Band minimum with Rashba spin–orbit coupling and a Zeeman term, in a rectangular lattice with plane group p2mg

A spin-½ particle in the infinite plane has H = p² + 0.3 p₁σy − 0.3 p₂σx + 0.05 σz + V, where p₁ and p₂ are the components of −i∇ along ∇x and across it (on the side of ∇y), and

V = −0.2 C₁ + 0.2 C₂
C₁ = cos y
C₂ = sin x sin y

The coordinates are the phases bᵢ·r of the cell's reciprocal basis, so ∇² = ∂x² + 0.75∂y², with energies in units of ħ²b₁²/2m. Reciprocal vectors G = (h, j) have integer entries, and |G|² = h² + 0.75j². Bound its least energy E₁ over all Bloch vectors.

Bounds are rounded outwards (lower ones down, upper ones up), and squared distances are rounded up. Percentages come from the printed numbers.

Term by term V ≥ −(0.2×1 + 0.2×1) = −0.4, and subdividing the cell proves V ≥ v = −0.283. First bound E₀, the least energy of p² + V, whose eigenfunction is positive and so fully symmetric.

function | t = p² | mean square
f₁ = 1 | 0 | 1
f₂ = cos y | 0.75 | 1/2
f₃ = sin x sin y | 1.75 | 1/4
f₄ = cos 2y | 3 | 1/2
f₅ = sin x sin 2y | 4 | 1/4

C₁f₁ = f₂
C₂f₁ = f₃
Vf₁ = −0.2 f₂ + 0.2 f₃
C₁f₂ = (1/2) f₁ + (1/2) f₄
C₂f₂ = (1/2) f₅
Vf₂ = −0.1 f₁ − 0.1 f₄ + 0.1 f₅

Orthogonal to f₁ and f₂, p² + V ≥ t + v ≥ 1.75 − 0.283 = 1.467. So E = −0.033 is a lower bound if the Schur complement of p² + V − E on f₁ and f₂ is nonnegative. Each other function lowers that by at most the product of its couplings over t + v − E, which leaves [[a, b], [b, c]], with
a = 0.033 − 0.01/1.5 ≥ 0.0263
c = 0.3915 − 0.005/2.75 − 0.0025/3.75 ≥ 0.389
b = −0.1
As a > 0 and ac ≥ b², E₀ ≥ −0.033. From above, f₁ + u f₂ has energy (−0.2 u + 0.375 u²)/(1 + 0.5 u²), and u = 0.26 gives E₀ ≤ −0.025. More functions give −0.03137 ≤ E₀ ≤ −0.03136.

Without V the least energy is min [p² − √(0.09 p² + 0.0025)] = −0.05, so E₁ ≥ −0.3330. Multiplying the minimizing spinor plane wave by that eigenfunction gives E₁ ≤ E₀ − 0.05 ≤ −0.0813. Completing squares, H = (p₁ + 0.15σy)² + (p₂ − 0.15σx)² − 0.045 + 0.05σz + V. A gauge field, even a matrix one, can't bring the kinetic energy below that of the spinor's modulus, so this diamagnetic inequality gives E₁ ≥ E₀ − 0.045 − 0.05 ≥ −0.1264. Or give a share s of p² to the spin terms and the rest to V, and add the two parts' least energies. These rows include the best of s = 0.1, 0.2, …, 0.9:

s | spin part ≥ | lattice part ≥ | E₁ ≥
0.3 | −0.0834 | −0.0435 | −0.1269
0.5 | −0.0589 | −0.0580 | −0.1169
0.7 | −0.0516 | −0.0844 | −0.1360

V's symmetries, with the spin turned to match and time reversed for each reflection, leave 1/4 of the zone, a quadrilateral with corners Γ = (0, 0), Y = (0, 1/2), X = (1/2, 0) and S = (1/2, 1/2). Keep 82 spinor waves, and use H ≥ p² − 0.3 |p| − 0.333 on the rest, with |p| ≥ |G| − max |k|, in a Schur complement at energy 0.5, to get a lower matrix. Cut the domain into cells, and let μ be the lower matrix's least eigenvalue at k, which is at most the lowest band there. For any point c, μ − |k − c|² is concave in k, so its least value at the corners bounds the whole cell. With rounded entries, eight triangles give E₁ ≥ −0.0914:

corners | μ there | c | squared distance to c | least difference
Γ, (0, 1/4), (1/8, 1/8) | −0.0844, −0.0706, −0.0776 | (0.02, 0.09) | 0.0065, 0.0196, 0.0120 | −0.0909
Γ, (1/4, 0), (1/8, 1/8) | −0.0844, −0.0619, −0.0776 | (0.08, 0) | 0.0064, 0.0289, 0.0138 | −0.0914
(0, 1/4), Y, (1/4, 1/4) | −0.0706, −0.0242, −0.0399 | (0.06, 0.25) | 0.0036, 0.0505, 0.0361 | −0.0760
(1/8, 1/8), (0, 1/4), (1/4, 1/4) | −0.0776, −0.0706, −0.0399 | (0.08, 0.17) | 0.0036, 0.0112, 0.0337 | −0.0818
(1/8, 1/8), (1/4, 0), (1/4, 1/4) | −0.0776, −0.0619, −0.0399 | (0.15, 0.1) | 0.0011, 0.0175, 0.0269 | −0.0794
(1/4, 0), X, (1/4, 1/4) | −0.0619, 0.0568, −0.0399 | (0.25, 0.07) | 0.0037, 0.0662, 0.0243 | −0.0656
(1/4, 1/4), Y, S | −0.0399, −0.0242, 0.1332 | (0.14, 0.36) | 0.0212, 0.0343, 0.1443 | −0.0611
(1/4, 1/4), X, S | −0.0399, 0.0568, 0.1332 | (0.26, 0.24) | 0.0002, 0.1008, 0.1083 | −0.0440

Ritz's value at Γ gives E₁ ≤ −0.084375. The slack is the distance to the best upper bound, as a share of E₀ − E₁ ≈ 0.0530. Now bisect the worst cell repeatedly, each half keeping its parent's bound if that is better. Here the corner values and distances aren't rounded.

method | E₁ ≥ | slack | time
diamagnetic | −0.1264 | 79% | –
sharing, s = 0.5 | −0.1169 | 61% | –
two triangles | −0.1146 | 57% | 12 ms
eight triangles | −0.0908 | 12% | 68 ms
30 triangles | −0.084456 | 0.15% | 0.3 s
120 triangles | −0.084376 | 0.0019% | 1.2 s

So −0.084376 ≤ E₁ ≤ −0.084375. The spin terms gain between 1.06 and 1.07 times what they do without V. At other couplings:

spin–orbit terms times | E₀ − E₁ | without V | a near-best k
0.5 | [0.0507, 0.0508] | 0.0500 | (0, 0)
1 | [0.0530, 0.0531] | 0.0500 | (0, 0)
1.5 | [0.0695, 0.0696] | 0.0630 | (0.19, 0)